Raising a lower bound a few operators at a time: 5 electrons in 5 orbitals of H₃C···F···SCH₃ with F 2.53 Å from C2 and 1.72 Å from S

The reacting complex H₃C···F···SCH₃, with F 2.53 Å from C2 and 1.72 Å from S, in a straight line. Bond lengths in Å: C2–H4 1.08. We keep 5 electrons in 5 atom-centred combinations of ROHF/6-31G orbitals of the doublet, and freeze the other 38. They are 1 = sp(C2→H4), 2 = s(H4), 3 = sp(F→S), 4 = p(S→F), 5 = sp(C2).

Let a_p and b_p remove an up and a down electron from orbital p, and E_pq = a_p†a_q + b_p†b_q. Then H = Σ h_pq E_pq + ½ Σ (pq|rs) (E_pq E_rs − δ_qr E_ps) is defined by these rounded integrals, with h_pq = h_qp and (pq|rs) = (qp|rs) = (rs|pq). Any others are set to zero. That can drop small repulsion integrals, apart from their mean field, which we add to h. With that and the rounding, this H is only a model of the active space. Energies are in millihartree.
h11 = −1834, h22 = −1499, h33 = −2131, h44 = −1244, h55 = −1696, h12 = −429, h15 = −86, h23 = 2, h24 = −4, h25 = 9, h34 = −307, h35 = 36, h45 = 2
(11|11) = 788, (11|22) = 490, (11|33) = 194, (11|44) = 130, (11|55) = 575, (22|22) = 820, (22|33) = 161, (22|44) = 115, (22|55) = 354, (33|33) = 1016, (33|44) = 399, (33|55) = 232, (44|44) = 523, (44|55) = 144, (55|55) = 609
(12|12) = 13, (15|15) = 58, (25|25) = 6, (34|34) = 14, (35|35) = 2
(11|12) = 4, (11|15) = 12, (11|35) = 3, (11|45) = −4, (22|12) = 23, (22|15) = 3, (22|23) = 2, (22|25) = −27, (33|13) = 3, (33|15) = 12, (33|23) = 3, (33|25) = 8, (33|34) = 5, (33|35) = 17, (33|45) = −2, (44|15) = 5, (44|25) = 4, (44|34) = 25, (44|35) = 4, (55|12) = −12, (55|15) = 22, (55|25) = 14, (55|34) = −3, (55|45) = −4
(12|15) = 2, (12|25) = −3

E₀ is the lowest energy of this finite-basis H for N↑ = 3 up and N↓ = 2 down electrons. Write u_p = a_p†a_p and d_p = b_p†b_p for the occupations. ⟨H⟩ is linear in the moments, the expectation values of normal-ordered products, which make up the reduced density matrices (RDMs). As H is real, we can take the state to be real, so that a product and its adjoint have the same moment. Minimizing ⟨H⟩ over all values of the moments that meet a chosen set of necessary conditions is a semidefinite program, and gives a lower bound (the variational 2-RDM method, or bootstrap).

The N-representability conditions that we impose are:
- Sum rules: ⟨(N↑ − 3)X⟩ = ⟨(N↓ − 2)X⟩ = 0, where X is 1, a_p†a_q or b_p†b_q.
- Box bounds: a product of occupations has a moment between 0 and 1, and any other moment is within ±0.5.
- ⟨A†A⟩ ≥ 0 for each single operator A that is a product of one or two creators or annihilators.
- The square O†O has ⟨O†O⟩ ≥ 0 for every real combination O of the operators in a chosen basis, so that their moment matrix ⟨A†B⟩ is positive semidefinite. It has a block for each way of changing N↑ and N↓: a†a (with b†b and 1), a†b, b†a, aa, ba, bb, a†a†, a†b†, b†b†, a, b, a† and b†. Complete blocks give the P (pair), Q (hole pair) and G (particle–hole) conditions.

This H is small enough to diagonalize, so we do that first. To make a trial state, we take the main kets of the exact lowest state, and optimize and round their amplitudes. This trial state, which we don't normalize, gives an upper bound. In its kets, pq creates the singlet pair a_p†b_q† + a_q†b_p†, pp creates a_p†b_p†, and a lone p creates a_p†.
ψ = 100|12 33 5⟩ + 91|11 33 5⟩ + 74|12 34 5⟩ + 72|22 33 5⟩ + 68|11 34 5⟩ + 53|22 34 5⟩ + 30|12 44 5⟩ + 28|11 44 5⟩ + 22|22 44 5⟩ + 12|11 33 4⟩ + 11|12 33 4⟩ − 9|11 33 2⟩ + 7|22 33 4⟩ − 6|11 34 2⟩ − 6|11 44 3⟩ − 6|12 44 3⟩ + 6|12 55 3⟩ + 6|15 33 2⟩ + 5|11 55 3⟩ + 5|22 33 1⟩ + 5|22 55 3⟩ + 4|15 34 2⟩ + 4|22 34 1⟩ + 3|11 55 4⟩ + 3|12 55 4⟩ − 3|22 44 3⟩ − 2|11 44 2⟩ + 2|22 55 4⟩ − 2|34 55 2⟩
Its energy is U ≈ −6874.876, and its correlation energy, counted from the determinant of its most occupied natural orbitals, is 33. The orbitals hold 1.10, 0.90, 1.41, 0.59 and 0.99 electrons, each rounded separately. By the gap we mean U minus the lower bound, and by a gain or loss a rise or fall of the lower bound. We also solve with complete blocks beforehand, and use that bound and E₀ to judge our progress and decide when to stop.

We start with these operators in the basis:
Complete blocks: aa, ba, bb
The bound is then −7779.

At each step we look for single operators or small groups that would rule out the current minimizer, and shortlist them, mainly by cheap estimates that use ψ. We try each candidate by solving again, and keep the one that raises the bound most per operator. Those that we show or work through are picked afterwards: the winner, and a sample that favours large gains and violations. Choices are made before rounding, and ties or very near ties are broken arbitrarily. Gains, losses and computed bounds follow from the rounded gaps, so a very small gain or loss shows as zero. Moments, matrix entries, weights and other diagnostics are each rounded from unrounded values, so they can disagree in the last digits, or show as zero when small. Numbers are computed in floating point unless they are called proved. Proved bounds are rounded outwards, and the windows between them come from the printed numbers, as do percentages. By the minimizer we mean the optimal moments, taken near their analytic centre if they aren't unique.

In tables, O combines the new operators, and perhaps some already in the basis, so that its square has a negative average at the minimizer.

Steps 1 to 3, showing only what we keep:
step | gap | add | O | ⟨O†O⟩ | in ψ | gain
1 | 904 | a1†b2†, a2†b2† | a1†b2† + a2†b2† | −1.0 | <0.01 | 307
2 | 597 | a3†b4†, a4†b3†, a4†b4† | a4†b4† + 0.7 a3†b4† + 0.7 a4†b3† | −1.4 | <0.01 | 284
3 | 313 | a3†b3† | a3†b3† + 0.8 a4†b3† | −0.54 | 0.037 | 123

The dual solution is a certificate: it writes ⟨H⟩ as the bound plus nonnegative terms, such as weighted squares. A term's slack is its value in ψ, so the slacks add up to the gap and show where the bound, or ψ, falls short. In a tight certificate, an operator's square can therefore have a large weight only if the operator nearly annihilates ψ. A certificate's split into squares isn't unique, so squares that we quote in different places can come from different splits. If a square averages to −v at the minimizer, forcing it up to zero should raise the bound by about kv²/2, where k is its stiffness. A new operator often gains more than that, since it allows other squares too. One extra solve gives the stiffness of every square: 1/k = gᵀ(∇²Φ)⁻¹g, where g is the gradient of that average with respect to the independent moments, and Φ = −μ Σ log det is the interior-point solver's barrier, summed over the blocks and scalar inequalities, at the central path's point with μ = gap/200.

Step 4. The gap is 190.4. We try 25 candidates, and show 12.
(a) The minimizer has ⟨a3†b3†b4a5⟩ = −0.30 (−0.02 in ψ; coefficient 0 in ⟨H⟩), ⟨u3⟩ = 0.64, ⟨u5⟩ = 0.93, ⟨d3⟩ = 0.64, ⟨d4⟩ = 0.32, ⟨u3d3⟩ = 0.31 and ⟨u5d4⟩ = 0.32. For O = a3†b3† + 0.9 a5†b4†,
⟨O†O⟩ = [1 − ⟨u3⟩ − ⟨d3⟩ + ⟨u3d3⟩] + 0.81[1 − ⟨u5⟩ − ⟨d4⟩ + ⟨u5d4⟩] + 1.8⟨a3†b3†b4a5⟩ = 0.03 + 0.06 − 0.54 = −0.45, against 0.022 in ψ.
Adding a5†b4† would give the enlarged matrix the lowest eigenvalue −0.42, whose eigenvector's square has stiffness 260, which suggests a gain of 23. It gains 32.7.
(b) The minimizer has ⟨a1†a5†a3a2⟩ = −0.40 (−0.02 in ψ; coefficient 0 in ⟨H⟩), ⟨u1⟩ = 0.58, ⟨u2⟩ = 0.45, ⟨u1u5⟩ = 0.51 and ⟨u2u3⟩ = 0.32. For O = a1†a5† + 0.8 a2†a3†,
⟨O†O⟩ = [1 − ⟨u1⟩ − ⟨u5⟩ + ⟨u1u5⟩] + 0.64[1 − ⟨u2⟩ − ⟨u3⟩ + ⟨u2u3⟩] + 1.6⟨a1†a5†a3a2⟩ = 0.00 + 0.15 − 0.64 = −0.49, against 0.074 in ψ.
Adding a1†a5† and a2†a3† would give eigenvalue −0.30 and stiffness 1000, so we expect 45. They gain 21.7.
(c) The minimizer has ⟨u1u3⟩ = 0.35 and ⟨u2u5⟩ = 0.42. For O = a5†a2 − 0.8 a3†a1,
⟨O†O⟩ = [⟨u2⟩ − ⟨u2u5⟩] + 0.64[⟨u1⟩ − ⟨u1u3⟩] + 1.6⟨a1†a5†a3a2⟩ = 0.03 + 0.15 − 0.64 = −0.46, against 0.079 in ψ.
Adding a3†a1 and a5†a2 would give eigenvalue −0.29 and stiffness 870, so we expect 37. They gain 17.4.
Gains from other candidates: a3†a4† and a4†a5† → 22.6; a1†b1† → 24.1; a2†b4† → 3.6; a3†b2† → 2.3; a4†b2† → 1.5; a4†b5† → 4.8; a5†b1† → 18.0; a5†b3† → 35.6; a1†, a3† and a5† → 31.0.
We keep a5†b3†, which puts a pair into sp(F→S) and sp(C2). The new certificate has a5†b3† in the square of a4†b4† − 0.82 a3†b3† + 0.72 a3†b4† + 0.43 a5†b3† + …, with weight 110.

Step 5. The gap is 154.8. We try 25 candidates.
The off-diagonal moments that lower the minimizer's energy most, relative to ψ, are ⟨a1†a5⟩ = 0.34 (0.03 in ψ; coefficient −172 in ⟨H⟩, counting every term with this moment), ⟨d2a2†a5⟩ = 0.24 (−0.02 in ψ; coefficient −54 in ⟨H⟩), ⟨a3†a5⟩ = −0.22 (−0.05 in ψ; coefficient 72 in ⟨H⟩) and ⟨a1†b5†b1a5⟩ = −0.11 (−0.02 in ψ; coefficient 116 in ⟨H⟩).
As a check, we then solve for each operator not yet in block a†b†, with these gains: a1†b1† → 22.8; a1†b3† → 9.2; a1†b4† → 2.3; a1†b5† → 2.5; a2†b1† → 20.5; a2†b3† → 6.8; a2†b4† → 1.6; a2†b5† → 0.3; a3†b1† → 2.4; a3†b2† → 3.1; a3†b5† → 1.9; a4†b1† → 0.7; a4†b2† → 0.5; a4†b5† → 2.8; a5†b1† → 19.0; a5†b2† → 0.6; a5†b4† → 6.8; a5†b5† → 4.6.
The best of these is also the best of our candidates. We keep a1†b1†, which puts a pair into sp(C2→H4). To see why a1†b1† and a2†b2† go together, note that a1†b1†|22 34 5⟩ = a2†b2†|11 34 5⟩. These kets have amplitudes 53 and 68 in ψ, so they cancel in a1†b1† − 0.78 a2†b2†. Its square averages to 0.0003 in ψ, against 0.16 for a1†b1† alone. The new certificate has a1†b1† in the square of a1†b1† − 0.37 a4†b3† − 0.32 a2†b2† + 0.26 a1†b2† + …, with weight 233.

Step 6. The gap is 132.0. We try 24 candidates, and show 10.
Slack in each block or other part of the certificate, leaving out any that rounds to zero: single operators 7, aa 10, ba 103, bb 4, a†b† 8.
Terms with most slack, taking at most one from each block: the square of b2a2 + 0.88 b1a2 + 0.76 b1a1 − 0.52 b2a1 + … with weight 44 has 55.
The minimizer has ⟨a1†a5⟩ = 0.33 (0.03 in ψ; coefficient −172 in ⟨H⟩), ⟨d3a1†a5⟩ = −0.21 (0.03 in ψ; coefficient 24 in ⟨H⟩), ⟨u1⟩ = 0.58, ⟨u5⟩ = 0.91, ⟨d3⟩ = 0.67, ⟨u1d3⟩ = 0.33 and ⟨u5d3⟩ = 0.65. For O = a1†b3† + a5†b3†,
⟨O†O⟩ = [1 − ⟨u1⟩ − ⟨d3⟩ + ⟨u1d3⟩] + [1 − ⟨u5⟩ − ⟨d3⟩ + ⟨u5d3⟩] + 2[⟨d3a1†a5⟩ − ⟨a1†a5⟩] = 0.08 + 0.07 − 1.08 = −0.93, against 0.11 in ψ.
Adding a1†b3† would give eigenvalue −0.56 and stiffness 90, so we expect 14. It gains 10.4.
Other candidates:
add | lowest eigenvector of the enlarged matrix | eigenvalue −v | eigenvector's square in ψ | k | kv²/2 | gain
a1†a4, a5†a4 | 0.8 a5†a4 + 0.7 a1†a4 | −0.22 | 0.052 | 380 | 9.2 | 4.3
a1†b2, a5†b2 | 0.7 a5†b2 + 0.7 a1†b2 | −0.37 | 0.066 | 440 | 30 | 17.5
a1†b2, a5†b2, a5†b3 | 0.7 a1†b2 + 0.6 a5†b2 + 0.3 a5†b3 | −0.43 | 0.069 | 340 | 31 | 20.7
a1†a2†, a1†a5†, a2†a3† | 0.7 a1†a5† + 0.6 a1†a2† + 0.4 a2†a3† | −0.37 | 0.016 | 220 | 15 | 8.9
a2†b1† | 0.7 a2†b1† + 0.6 a1†b1† + 0.4 a2†b2† + 0.1 a1†b2† + … | −0.34 | 0.002 | 740 | 43 | 40.3
a3†b1† | 0.6 a3†b1† + 0.5 a3†b3† − 0.4 a5†b3† + 0.3 a4†b3† + … | −0.38 | 0.057 | 33 | 2.4 | 4.0
a3†b1†, a3†b2† | 0.5 a3†b2† + 0.5 a3†b1† + 0.4 a3†b3† − 0.3 a5†b3† + … | −0.60 | 0.012 | 19 | 3.4 | 4.2
a5†b1† | 0.7 a5†b1† − 0.5 a1†b2† − 0.5 a2†b2† + 0.1 a1†b1† + … | −0.39 | 0.003 | 420 | 32 | 19.5
a5†b2† | 0.6 a5†b2† − 0.6 a1†b1† − 0.3 a1†b2† − 0.2 a2†b2† + … | −0.22 | 0.019 | 290 | 7.0 | 14.9
We keep a2†b1†, which puts a pair into sp(C2→H4) and s(H4). The operator a2†b1† + 1.1 a1†b1† puts an electron into the bonding combination of s(H4) and sp(C2→H4), φ2 + 1.1φ1 (where φ_p is orbital p), which already holds 0.99 up electrons. So its square averages to only 0.014 in ψ, against 0.31 for a2†b1† alone. The new certificate has a2†b1† in the square of a1†b1† + 0.75 a2†b1† + 0.19 a4†b3† − 0.1 a3†b4† + …, with weight 183, and its cross terms with a2†b1† supply −273 of the coefficient −858 of ⟨a1†a2⟩ in ⟨H⟩.

Step 7. The gap is 91.7. We try 23 candidates, and show 8.
Slack by part: single operators 1, aa 15, ba 71, bb 2, a†b† 3.
Terms with most slack: the square of b2a2 − 0.56 b5a1 − 0.47 b2a5 − 0.45 b5a2 + … with weight 62 has 36; the square of a5a4 + 0.86 a4a2 + 0.83 a4a1 + 0.76 a3a1 + … with weight 5.8 has 13.
(a) The minimizer has ⟨a1†b2†b1a5⟩ = 0.38 (0.01 in ψ; coefficient 4 in ⟨H⟩), ⟨u1⟩ = 0.60, ⟨u5⟩ = 0.92, ⟨d1⟩ = 0.50, ⟨d2⟩ = 0.47, ⟨u1d2⟩ = 0.36 and ⟨u5d1⟩ = 0.42. For O = a5†b1† − 0.7 a1†b2†,
⟨O†O⟩ = [1 − ⟨u5⟩ − ⟨d1⟩ + ⟨u5d1⟩] + 0.49[1 − ⟨u1⟩ − ⟨d2⟩ + ⟨u1d2⟩] − 1.4⟨a1†b2†b1a5⟩ = 0.00 + 0.14 − 0.53 = −0.39, against 0.12 in ψ.
Adding a5†b1† would give eigenvalue −0.45 and stiffness 250, so we expect 25. It gains 25.6.
(b) The minimizer has ⟨a1†a5⟩ = 0.39 (0.03 in ψ; coefficient −172 in ⟨H⟩), ⟨d3⟩ = 0.72, ⟨u1d3⟩ = 0.41, ⟨u5d3⟩ = 0.66 and ⟨d3a1†a5⟩ = −0.06. For O = a5†b3† + 0.9 a1†b3†,
⟨O†O⟩ = [1 − ⟨u5⟩ − ⟨d3⟩ + ⟨u5d3⟩] + 0.81[1 − ⟨u1⟩ − ⟨d3⟩ + ⟨u1d3⟩] + 1.8[⟨d3a1†a5⟩ − ⟨a1†a5⟩] = 0.02 + 0.07 − 0.81 = −0.72, against 0.089 in ψ.
Adding a1†b3† would give eigenvalue −0.68 and stiffness 38, so we expect 8.8. It gains 8.9.
Gains from other candidates: a1†b1 and a5†b2 → 9.7; a1†b2 and a5†b2 → 14.0; a1†a2†, a1†a3† and a2†a5† → 12.9; a3†b1† → 3.5; a4†b1† → 1.6; a5†b4† → 8.4.
We keep a5†b1†, which puts a pair into sp(C2→H4) and sp(C2).

Step 8. The gap is 66.1. We try 21 candidates, and show 10.
(a) The minimizer has ⟨a3†b3†b4a5⟩ = −0.27 (−0.02 in ψ; coefficient 0 in ⟨H⟩), ⟨u3⟩ = 0.73, ⟨u5⟩ = 0.92, ⟨d3⟩ = 0.73, ⟨d4⟩ = 0.25, ⟨u3d3⟩ = 0.49 and ⟨u5d4⟩ = 0.25. For O = a3†b3† + 0.9 a5†b4†,
⟨O†O⟩ = [1 − ⟨u3⟩ − ⟨d3⟩ + ⟨u3d3⟩] + 0.81[1 − ⟨u5⟩ − ⟨d4⟩ + ⟨u5d4⟩] + 1.8⟨a3†b3†b4a5⟩ = 0.03 + 0.06 − 0.49 = −0.40, against 0.022 in ψ.
Adding a5†b4† would give eigenvalue −0.40 and stiffness 330, so we expect 26. It gains 14.0.
(b) The minimizer has ⟨a1†b3†b1a5⟩ = 0.23 (0.00 in ψ; coefficient 0 in ⟨H⟩) and ⟨u1b1†b3⟩ = 0.16 (0.00 in ψ; coefficient 0 in ⟨H⟩). For A = a1†b3†, B = a5†b1† and C = a1†b1†,
⟨A†A⟩ = 1 − ⟨u1⟩ − ⟨d3⟩ + ⟨u1d3⟩ = 0.11
⟨A†B⟩ = ⟨a1†b3†b1a5⟩ = 0.23, ⟨B†B⟩ = 1 − ⟨u5⟩ − ⟨d1⟩ + ⟨u5d1⟩ = 0.01
⟨A†C⟩ = −⟨b1†b3⟩ + ⟨u1b1†b3⟩ = 0.17, ⟨B†C⟩ = −⟨a1†a5⟩ + ⟨d1a1†a5⟩ = −0.02, ⟨C†C⟩ = 1 − ⟨u1⟩ − ⟨d1⟩ + ⟨u1d1⟩ = 0.15
So O = A − B − 0.5C has ⟨O†O⟩ = −0.49, against 0.16 in ψ.
Adding a1†b3† would give eigenvalue −0.43 and stiffness 75, so we expect 6.9. It gains 7.3.
(c) The minimizer has ⟨a3†a5⟩ = −0.33 (−0.05 in ψ; coefficient 72 in ⟨H⟩), ⟨a4†a5⟩ = −0.19 (0.07 in ψ; coefficient 4 in ⟨H⟩), ⟨u4⟩ = 0.33 and ⟨a3†a4⟩ = 0.43. For O = a5† − 0.9 a3† − 0.6 a4†,
⟨O†O⟩ = [1 − ⟨u5⟩] + 0.81[1 − ⟨u3⟩] + 0.36[1 − ⟨u4⟩] + 1.8⟨a3†a5⟩ + 1.2⟨a4†a5⟩ − 1.08⟨a3†a4⟩ = 0.08 + 0.22 + 0.24 − 0.59 − 0.23 − 0.46 = −0.74, against 0.029 in ψ.
Adding a3†, a4† and a5† would give eigenvalue −0.35 and stiffness 370, so we expect 23. They gain 11.9.
Gains from other candidates: a3†a1, a4†a1 and a5†a2 → 9.3; a3†b3, a4†b3 and a5†b3 → 13.5; a3†b3 and a5†b3 → 11.8; a2†b4† → 3.9; a3†b1† → 7.8; a4†b2† → 2.9; a4†b5† → 4.3.
We keep a5†b4†, which puts a pair into p(S→F) and sp(C2). The new certificate has a5†b4† in the square of a3†b3† − 0.82 a3†b4† − 0.79 a4†b4† + 0.12 a5†b4† + …, with weight 182, and its cross terms with a5†b4† supply 36 of the coefficient 72 of ⟨a3†a5⟩ in ⟨H⟩.

Step 9. The gap is 52.1. We try 22 candidates, and show 10.
(a) The minimizer has ⟨b1†b5⟩ = 0.09 (0.00 in ψ; coefficient −172 in ⟨H⟩), ⟨d5⟩ = 0.08 (0.00 in ψ), ⟨u5d1⟩ = 0.46 (0.53 in ψ), ⟨u5⟩ = 0.94, ⟨d1⟩ = 0.51, ⟨u5d5⟩ = 0.02 and ⟨u5b1†b5⟩ = −0.03. For O = a5†b1† + a5†b5†,
⟨O†O⟩ = [1 − ⟨u5⟩ − ⟨d1⟩ + ⟨u5d1⟩] + [1 − ⟨u5⟩ − ⟨d5⟩ + ⟨u5d5⟩] + 2[⟨u5b1†b5⟩ − ⟨b1†b5⟩] = 0.01 + 0.00 − 0.24 = −0.23, against 0.018 in ψ.
Adding a5†b5† would give eigenvalue −0.21 and stiffness 590, so we expect 13. It gains 11.9.
(b) The minimizer has ⟨a1†b2†b5a5⟩ = −0.083 (0.00 in ψ; coefficient 0 in ⟨H⟩), ⟨d2⟩ = 0.43, ⟨u1d5⟩ = 0.03 and ⟨u5d2⟩ = 0.43. For O = a5†b2 − 0.7 a1†b5,
⟨O†O⟩ = [⟨d2⟩ − ⟨u5d2⟩] + 0.49[⟨d5⟩ − ⟨u1d5⟩] + 1.4⟨a1†b2†b5a5⟩ = 0.000 + 0.025 − 0.116 = −0.091, against 0.0046 in ψ.
Adding a1†b5 and a5†b2 would give eigenvalue −0.061 and stiffness 1800, so we expect 3.3. They gain 3.1.
Gains from other candidates: a1†a4 and a5†a4 → 1.8; a5†b2 and a5†b5 → 2.4; a1†a5† and a4†a5† → 0.8; a2†b4† → 4.5; a3†b1† → 4.2; a3†b2† → 4.2; a4†b2† → 3.1; a4†b5† → 3.4.
We keep a5†b5†, which puts a pair into sp(C2). The new certificate has a5†b5† in the square of a5†b5† + 0.83 a4†b3† + 0.76 a2†b2† + 0.5 a5†b1† + …, with weight 67, and its cross terms with a5†b5† supply −68 of the coefficient −172 of ⟨b1†b5⟩ in ⟨H⟩.

Step 10. The gap is 40.2. We try 21 candidates, and show 9.
Terms with most slack: the square of b2a2 + 0.85 b1a1 − 0.85 b5a1 − 0.73 b2a5 + … with weight 67 has 10.
Off the diagonal, the energy is lowered most by ⟨a1†b5†b1a5⟩ = −0.11 (−0.02 in ψ; coefficient 116 in ⟨H⟩), ⟨b1†b5⟩ = 0.027 (0.002 in ψ; coefficient −172 in ⟨H⟩) and ⟨a3†a5⟩ = −0.10 (−0.05 in ψ; coefficient 72 in ⟨H⟩).
The minimizer has ⟨a2†b3†b4a3⟩ = −0.24 (0.00 in ψ; coefficient 0 in ⟨H⟩) and ⟨a2†b3†b4a4⟩ = −0.11 (0.00 in ψ; coefficient 0 in ⟨H⟩). For A = a3†b4†, B = a2†b3† and C = a4†b4†,
⟨A†A⟩ = 1 − ⟨u3⟩ − ⟨d4⟩ + ⟨u3d4⟩ = 0.26
⟨A†B⟩ = ⟨a2†b3†b4a3⟩ = −0.24, ⟨B†B⟩ = 1 − ⟨u2⟩ − ⟨d3⟩ + ⟨u2d3⟩ = 0.16
⟨A†C⟩ = −⟨a3†a4⟩ + ⟨d4a3†a4⟩ = −0.33, ⟨B†C⟩ = ⟨a2†b3†b4a4⟩ = −0.11, ⟨C†C⟩ = 1 − ⟨u4⟩ − ⟨d4⟩ + ⟨u4d4⟩ = 0.43
So O = A + 0.9B + 0.7C has ⟨O†O⟩ = −0.43, against 0.14 in ψ.
Adding a2†b3† would give eigenvalue −0.28 and stiffness 65, so we expect 2.5. It gains 5.2.
Other candidates:
add | eigenvector | −v | in ψ | k | kv²/2 | gain
a1†a4, a5†a4 | 0.7 a5†a4 + 0.7 a1†a4 | −0.10 | 0.053 | 380 | 1.9 | 1.7
a1†a2†, a2†a3† | 0.8 a1†a2† + 0.6 a2†a3† | −0.21 | 0.056 | 80 | 1.8 | 1.6
a1†b3† | 0.7 a1†b3† + 0.4 a3†b4† + 0.3 a4†b4† − 0.3 a5†b1† + … | −0.34 | 0.060 | 60 | 3.5 | 5.9
a3†b1† | 0.7 a3†b1† − 0.5 a5†b3† − 0.3 a1†b1† − 0.3 a5†b4† + … | −0.62 | 0.062 | 10 | 1.9 | 5.9
a3†b2† | 0.7 a3†b2† − 0.5 a5†b3† − 0.3 a1†b2† − 0.3 a2†b2† + … | −0.58 | 0.070 | 12 | 2.0 | 6.1
a3†b5† | 0.6 a5†b5† − 0.4 a3†b5† − 0.4 a4†b3† − 0.4 a5†b3† + … | −0.075 | 0.026 | 300 | 0.8 | 2.3
a4†b2† | 0.6 a4†b2† − 0.5 a5†b3† − 0.3 a2†b2† − 0.3 a1†b2† + … | −0.28 | 0.12 | 23 | 0.9 | 5.1
a5†b2† | 0.7 a5†b2† − 0.4 a1†b1† − 0.4 a2†b2† − 0.3 a2†b1† + … | −0.11 | 0.002 | 370 | 2.2 | 4.3
We keep a3†b2†, which puts a pair into s(H4) and sp(F→S). Note that a5†b1†|12 33 4⟩ = −a3†b2†|11 34 5⟩. These kets have amplitudes 11 and 68 in ψ, so they cancel in a5†b1† + 0.16 a3†b2†. Its square averages to 0.0021 in ψ, against 0.0047 for a5†b1† alone. The new certificate has a3†b2† in the square of a5†b1† − 0.43 a2†b2† + 0.31 a1†b1† + 0.15 a3†b3† + 0.1 a3†b2† + …, with weight 165, and its cross terms with a3†b2† supply 4.9 of the coefficient 6 of ⟨u3b2†b3⟩ in ⟨H⟩.

Step 11. The gap is 34.1. We try 19 candidates, and show 9.
Slack by part: single operators 0.9, aa 3.7, ba 24.9, bb 1.3, a†b† 3.3.
add | eigenvector | −v | in ψ | k | kv²/2 | gain
a1†a5, a2†a5, b1†b5 | 0.7 b1†b5 + 0.6 a1†a5 + 0.5 a2†a5 | −0.12 | 0.004 | 750 | 5.4 | 4.4
a1†b1, a1†b2 | 0.8 a1†b2 − 0.5 a1†b1 | −0.013 | 0.0024 | 31000 | 2.6 | 3.4
a2†b1, a2†b2 | 0.8 a2†b1 − 0.6 a2†b2 | −0.014 | 0.0020 | 31000 | 3.0 | 3.4
a1†a4†, a2†a4†, a4†a5† | 0.7 a4†a5† + 0.5 a2†a4† + 0.5 a1†a4† | −0.13 | 0.005 | 360 | 3.0 | 2.0
a1†b3† | 0.6 a1†b3† − 0.6 a5†b1† + 0.4 a5†b3† + 0.2 a4†b3† + … | −0.17 | 0.052 | 40 | 0.6 | 1.5
a1†b3†, a2†b3† | 0.6 a1†b3† − 0.5 a5†b1† + 0.5 a2†b3† + 0.3 a5†b3† + … | −0.28 | 0.007 | 20 | 0.8 | 2.9
a1†b5† | 0.8 a5†b1† + 0.4 a5†b5† + 0.3 a1†b5† + 0.1 a1†b1† + … | −0.034 | 0.019 | 4500 | 2.6 | 4.4
a2†b4† | 0.8 a5†b1† + 0.3 a5†b4† − 0.2 a2†b4† − 0.2 a2†b2† + … | −0.019 | 0.018 | 480 | 0.1 | 0.2
a5†b2† | 0.7 a5†b2† − 0.4 a1†b1† − 0.4 a2†b2† − 0.3 a2†b1† + … | −0.11 | 0.002 | 360 | 2.2 | 4.1
We keep a1†b5†, which puts a pair into sp(C2→H4) and sp(C2).

Step 12. The gap is 29.70. We try 18 candidates.
Terms with most slack: the square of b2a2 − 0.74 b2a5 + 0.68 b1a1 + 0.6 b1a5 + … with weight 125 has 9; the square of a2†b2† + 0.66 a1†b2† + 0.55 a1†b1† + 0.54 a2†b1† + … with weight 144 has 1.9.
Off the diagonal, the energy is lowered most by ⟨a1†b5†b1a5⟩ = −0.06 (−0.02 in ψ; coefficient 116 in ⟨H⟩), ⟨b3†b5⟩ = −0.08 (−0.04 in ψ; coefficient 72 in ⟨H⟩), ⟨d3a1†a5⟩ = −0.09 (0.03 in ψ; coefficient 24 in ⟨H⟩) and ⟨u2b2†b5⟩ = 0.06 (0.00 in ψ; coefficient −54 in ⟨H⟩).
As a check, we then solve for each operator not yet in block a†b†, with these gains: a1†b3† → 2.04; a1†b4† → 0.10; a2†b3† → 1.02; a2†b4† → 0.16; a2†b5† → 5.46; a3†b1† → 0.40; a3†b5† → 1.87; a4†b1† → 0.49; a4†b2† → 0.97; a4†b5† → 1.05; a5†b2† → 4.22.
The best of these is also the best of our candidates. We keep a2†b5†, which puts a pair into s(H4) and sp(C2). The operator a2†b5† + 1.1 a1†b5† puts an electron into the bonding combination of s(H4) and sp(C2→H4), φ2 + 1.1φ1, which already holds 0.99 up electrons. So its square averages to only 0.018 in ψ, against 0.56 for a2†b5† alone. The new certificate has a2†b5† in the square of a2†b2† − 0.61 a1†b1† − 0.54 a1†b5† − 0.44 a2†b5† + …, with weight 93.

Step 13. The gap is 24.24. We try 18 candidates, and show 8.
(a) The minimizer has ⟨a3†b3†b1a4⟩ = −0.08 (0.00 in ψ; coefficient 0 in ⟨H⟩) and ⟨u4b1†b3⟩ = −0.06 (0.00 in ψ; coefficient 0 in ⟨H⟩). For A = a3†b3†, B = a3†b2†, C = a4†b1† and D = a4†b3†,
⟨A†A⟩ = 1 − ⟨u3⟩ − ⟨d3⟩ + ⟨u3d3⟩ = 0.039
⟨A†B⟩ = −⟨b2†b3⟩ + ⟨u3b2†b3⟩ = 0.001, ⟨B†B⟩ = 1 − ⟨u3⟩ − ⟨d2⟩ + ⟨u3d2⟩ = 0.17
⟨A†C⟩ = ⟨a3†b3†b1a4⟩ = −0.079, ⟨B†C⟩ = ⟨a3†b2†b1a4⟩ = 0.22, ⟨C†C⟩ = 1 − ⟨u4⟩ − ⟨d1⟩ + ⟨u4d1⟩ = 0.33
⟨A†D⟩ = −⟨a3†a4⟩ + ⟨d3a3†a4⟩ = −0.098, ⟨B†D⟩ = ⟨a3†b2†b3a4⟩ = 0.00, ⟨C†D⟩ = −⟨b1†b3⟩ + ⟨u4b1†b3⟩ = −0.06, ⟨D†D⟩ = 1 − ⟨u4⟩ − ⟨d3⟩ + ⟨u4d3⟩ = 0.24
So O = A − 0.6B + 0.6C + 0.4D has ⟨O†O⟩ = −0.10, against 0.019 in ψ.
Adding a4†b1† would give eigenvalue −0.076 and stiffness 37, so we expect 0.11. It gains 0.51.
(b) The minimizer has ⟨a1†b1†b2a5⟩ = 0.08 (0.02 in ψ; coefficient 4 in ⟨H⟩) and ⟨d2a1†a5⟩ = 0.08 (0.01 in ψ; coefficient 6 in ⟨H⟩). For A = a5†b2†, B = a1†b1† and C = a1†b2†,
⟨A†A⟩ = 1 − ⟨u5⟩ − ⟨d2⟩ + ⟨u5d2⟩ = 0.01
⟨A†B⟩ = ⟨a1†b1†b2a5⟩ = 0.08, ⟨B†B⟩ = 1 − ⟨u1⟩ − ⟨d1⟩ + ⟨u1d1⟩ = 0.13
⟨A†C⟩ = −⟨a1†a5⟩ + ⟨d2a1†a5⟩ = 0.05, ⟨B†C⟩ = −⟨b1†b2⟩ + ⟨u1b1†b2⟩ = −0.20, ⟨C†C⟩ = 1 − ⟨u1⟩ − ⟨d2⟩ + ⟨u1d2⟩ = 0.32
So O = A − 0.9B − 0.6C has ⟨O†O⟩ = −0.19, against 0.006 in ψ.
Adding a5†b2† would give eigenvalue −0.12 and stiffness 350, so we expect 2.5. It gains 3.39.
Gains from other candidates: a1†b1 and a1†b2 → 3.64; a1†b1 and a2†b1 → 3.61; a2†b1 and a2†b2 → 3.67; a1†a4†, a2†a4† and a4†a5† → 1.63; a1†b3† → 2.43; a2†b4† → 0.30.
We keep a5†b2†, which puts a pair into s(H4) and sp(C2). The new certificate has a5†b2† in the square of a5†b1† − 0.35 a2†b2† + 0.32 a5†b2† − 0.27 a2†b1† + …, with weight 166, and its cross terms with a5†b2† supply −38 of the coefficient −54 of ⟨d2a2†a5⟩ in ⟨H⟩.

Step 14. The gap is 20.85. We try 17 candidates, and show 9.
Terms with most slack: the square of b2a2 + 0.81 b1a1 − 0.67 b2a1 − 0.63 b1a2 + … with weight 207 has 3.0; the square of a1†b1† + 0.98 a2†b2† + 0.74 a1†b2† + 0.69 a2†b1† + … with weight 132 has 1.9; the square of a4a1 + 0.46 a5a3 − 0.43 a3a1 − 0.4 a3a2 + … with weight 21 has 1.2.
Off the diagonal, the energy is lowered most by ⟨b1†b5⟩ = 0.019 (0.002 in ψ; coefficient −172 in ⟨H⟩), ⟨a3†a5⟩ = −0.072 (−0.047 in ψ; coefficient 72 in ⟨H⟩), ⟨u3b3†b5⟩ = −0.08 (−0.03 in ψ; coefficient 34 in ⟨H⟩) and ⟨u3a2†a5⟩ = −0.13 (−0.03 in ψ; coefficient 16 in ⟨H⟩).
add | eigenvector | −v | in ψ | k | kv²/2 | gain
a1†b1, a1†b2 | 0.8 a1†b2 − 0.5 a1†b1 | −0.016 | 0.0027 | 43000 | 5.5 | 6.16
a1†b2, a2†b1 | 0.8 a1†b2 + 0.6 a2†b1 | −0.016 | 0.0002 | 38000 | 4.9 | 5.95
a2†b1, a2†b2 | 0.8 a2†b1 − 0.6 a2†b2 | −0.016 | 0.0019 | 42000 | 5.4 | 6.13
b1†a1, b1†a2 | 0.9 b1†a2 − 0.5 b1†a1 | −0.0086 | 0.0042 | 16000 | 0.59 | 0.99
a1†a2†, a1†a5† | 0.7 a1†a2† − 0.7 a1†a5† | −0.076 | 0.0015 | 430 | 1.2 | 0.74
a1†b3† | 0.6 a1†b3† − 0.5 a5†b1† − 0.4 a5†b2† + 0.3 a5†b3† + … | −0.12 | 0.041 | 6.0 | 0.04 | 1.33
a1†b3†, a2†b3† | 0.6 a1†b3† − 0.5 a5†b1† + 0.4 a2†b3† − 0.4 a5†b2† + … | −0.21 | 0.002 | 2.9 | 0.06 | 1.87
a2†b4† | 0.6 a5†b1† + 0.5 a5†b4† + 0.4 a5†b2† − 0.2 a2†b4† + … | −0.021 | 0.018 | 110 | 0.02 | 0.26
a3†b5† | 0.6 a5†b5† − 0.5 a4†b3† − 0.4 a4†b4† − 0.3 a3†b5† + … | −0.027 | 0.0091 | 1300 | 0.47 | 1.27
We keep a1†b1 and a1†b2. The operator a1†b1 − 1.1 a1†b2 takes an electron from the antibonding combination of sp(C2→H4) and s(H4), φ1 − 1.1φ2, which holds only 0.008 down electrons. So its square averages to only 0.0076 in ψ, against 0.27 for a1†b1 alone. The new certificate has a1†b1 in the square of a1†b2 − 0.72 a1†b1, with weight 435, and its cross terms with a1†b1 supply −624 of the coefficient −858 of ⟨b1†b2⟩ in ⟨H⟩.

Steps 15 to 19, showing only what we keep:
step | gap | add | O | ⟨O†O⟩ | in ψ | gain
15 | 14.69 | a1†b3† | a5†b1† − 0.9 a1†b3† − 0.9 a5†b3† | −0.16 | 0.10 | 1.77
16 | 12.92 | a3†b5† | a4†b3† − a5†b5† + 0.8 a5†b3† + 0.6 a4†b4† + 0.5 a3†b5† | −0.064 | 0.026 | 1.12
17 | 11.80 | a5†b5 | a1†b2 − a5†b5 − 0.6 a1†b1 | −0.014 | 0.0029 | 0.86
18 | 10.94 | a1†a4†, a2†a4†, a4†a5† | a4†a5† + 0.7 a1†a4† + 0.7 a2†a4† | −0.22 | 0.008 | 1.76
19 | 9.18 | a3†b1† | a3†b1† + 0.7 a1†b3† + 0.7 a3†b2† | −0.11 | 0.075 | 0.46

Step 20. The gap is 8.72. We try 50 candidates, and show 7.
Terms with most slack: the square of b5a1 + 0.62 b1a5 − 0.53 b2a1 − 0.51 b2a5 + … with weight 75 has 0.8; the square of a3†b4† + 0.76 a4†b4† + 0.75 a3†b3† + 0.67 a1†b2† + … with weight 35 has 0.7; the square of b5b4 + 0.94 b4b2 + 0.93 b4b3 − 0.58 b5b1 + … with weight 27 has 0.6.
Off the diagonal, the energy is lowered most by ⟨b1†b5⟩ = 0.015 (0.002 in ψ; coefficient −172 in ⟨H⟩), ⟨a3†a5⟩ = −0.075 (−0.047 in ψ; coefficient 72 in ⟨H⟩), ⟨a1†b5†b1a5⟩ = −0.026 (−0.016 in ψ; coefficient 116 in ⟨H⟩) and ⟨b3†b5⟩ = −0.052 (−0.038 in ψ; coefficient 72 in ⟨H⟩).
Gains from some candidates: u1, u3 and a5†a2 → 0.11; a2†a1, u3 and a5†a2 → 0.14; a3†a1, a3†a2 and a3†a5 → 0.11; a3†b4 and a4†b3 → 0.45; a2†b3† → 0.26; a2†b4† → 0.23; a4†b5† → 0.25.
A larger group can help where its members can't. So when progress is slow, we may also add many of a block's operators at once, and repeatedly drop those that the certificate needs least. Of the groups along the way that are small enough for one step (never over 14) and keep over 15% of the gain that the pruning starts with, we take the one that gains most per operator. Blocks that are hardly violated or lack fewer than four operators are left out. A dash means that the operators added gain too little to be worth pruning, or that pruning left no such group.
block | lowest eigenvalue if complete | missing operators | gain from all | group left by pruning | its gain | per operator
a†a | −0.12 | 51 | 7.61 | 1, a1†a2, a2†a1, u2, u3, u4, b1†b2, b2†b1, d2, d3, d4 | 4.01 | 0.36
a†b | −0.071 | 22 | 2.31 | a2†b1, a3†b4, a3†b5, a4†b1, a4†b2, a4†b3, a4†b5, a5†b2 | 1.34 | 0.17
b†a | −0.028 | 25 | 0.64 | – | – | –
a†a† | −0.089 | 7 | 1.00 | a1†a3†, a1†a5†, a2†a3†, a3†a5† | 0.75 | 0.19
a†b† | −0.075 | 6 | 0.69 | a2†b3†, a4†b1†, a4†b2† | 0.55 | 0.18
We keep the constant, a1†a2, a2†a1, u2, u3, u4, b1†b2, b2†b1, d2, d3 and d4.

With 36 operators added, the bound is −6879.59 and the gap is 4.71. We stop here to keep the program small.

To judge what completing one block would gain, we can add up kv²/2 over the negative eigenvectors that it would have at the last minimizer:
block | lowest eigenvalue | Σ kv²/2 | gain
a†a | −0.14 | 1.1 | 3.60
a†b | −0.10 | 0.82 | 1.97
b†a | −0.053 | 0.17 | 0.34
a†a† | −0.10 | 0.32 | 0.93
a†b† | −0.10 | 0.48 | 1.01
b†b† | 0 | 0 | 0.00
Completing every block, which gives all of P, Q and G, would leave a gap of 0.759. Adding the T1 and T2 conditions as well, ⟨O†O + OO†⟩ ≥ 0 for every cubic O, would leave 0.654.

To see which of the first 18 choices still matter, we take each out of the final basis in turn:
operators | gain when added | loss if removed now
a1†b2†, a2†b2† | 307 | 8.68
a3†b4†, a4†b3†, a4†b4† | 284 | 74.7
a3†b3† | 123 | 50.3
a5†b3† | 35.6 | 1.40
a1†b1† | 22.8 | 7.12
a2†b1† | 40.3 | 2.13
a5†b1† | 25.6 | 1.89
a5†b4† | 14.0 | 0.24
a5†b5† | 11.9 | 7.41
a3†b2† | 6.1 | 0.40
a1†b5† | 4.4 | 2.50
a2†b5† | 5.46 | 2.85
a5†b2† | 3.39 | 4.74
a1†b1, a1†b2 | 6.16 | 0.68
a1†b3† | 1.77 | 1.32
a3†b5† | 1.12 | 0.96
a5†b5 | 0.86 | 0.46
a1†a4†, a2†a4†, a4†a5† | 1.76 | 1.48

A cheaper search takes the candidate with the highest score per operator at each step, without trying the others. Let −v be the lowest eigenvalue that the candidate's block would have at the minimizer, and s the average in ψ of that eigenvector's square. From the same start, each score picks up to 13 operators, and stops sooner if it finds no candidate that fits. These are its picks, and the gap after each:
By the violation v: a3†b3† and a4†b3† → 613; a4†b4† → 393; a3†b4† → 323; a5†b3† → 291.7; a5†b4† → 286.7; a1†b4, a2†b4 and a5†b4 → 185.8; a3†b2† → 182.3; a2†b3 → 176.4; a1†b3 → 104.9; a3†b3 → 102.7.
By the relative violation v/(v + s): a1†a2† and a3†a4† → 904; a3†a5† → 888; a1†a5† → 875; a4†a5† → 875; a1†a3† → 875; a2†a5† → 874; a2†a3† → 874; a1†b2† and a2†b2† → 553; a5†b1† → 546; a5†b5† → 534; a5†b3† → 531.
By their product v²/(v + s): a1†b2† and a2†b2† → 597; a3†b4† and a4†b4† → 423; a5†b1† → 403; a5†b3† → 392; a4†b3† → 280.0; a3†b3† → 135.8; a1†b3† → 128.5; a5†b4† → 118.9; a3†b1† → 117.9; a1†b1† → 91.1; a2†b1† → 44.6.
By the estimate kv²/2, capped at gap × v/(v + s): a4†b3† and a4†b4† → 612; a3†b4† → 387; a1†b3 and a2†b3 → 304; a1†b4 and a2†b4 → 237.4; a3†b3† → 159.5; a5†b4† → 120.3; a1†b3†, a2†b3†, a5†b1† and a5†b3† → 95.1.
The search above left 34.1 after 13 operators.

The sum-of-squares certificate for the conditions that we chose, rounded to rational numbers and verified in exact arithmetic, proves E₀ ≥ −6879.60. These are some of its main squares:
weight | operator | slack
382 | b2a1 − 0.74 b1a1 − 0.48 b2a2 + 0.05 b5a2 + … | 0.16
352 | b4a4 − 0.5 b3a4 − 0.5 b4a3 + 0.43 b3a3 + … | 0.12
332 | a4†b3† + 0.64 a4†b4† + 0.18 a5†b5† − 0.13 a3†b4† + … | 0.08
323 | a3†b4† + 0.75 a4†b4† − 0.16 a5†b5† + 0.06 a3†b5† + … | 0.12
316 | a1†b2 − 0.72 a1†b1 − 0.22 a5†b5 | 0.08
302 | d2 + 0.79 u2 + 0.49 b1†b2 − 1.39 + … | 0.23
The operator b2a1 − 0.9 b1a1 takes an electron from the antibonding combination of s(H4) and sp(C2→H4), φ2 − 0.9φ1, which holds only 0.008 down electrons. So its square averages to only 0.010 in ψ, against 0.31 for b2a1 alone.

With the trial state, we have proved −6879.60 ≤ E₀ ≤ −6874.87, a window of 4.73, or 14% of ψ's correlation energy. Our earlier diagonalization gave E₀ ≈ −6875.53, so the lower bound is off by 4.07 and the upper by 0.66.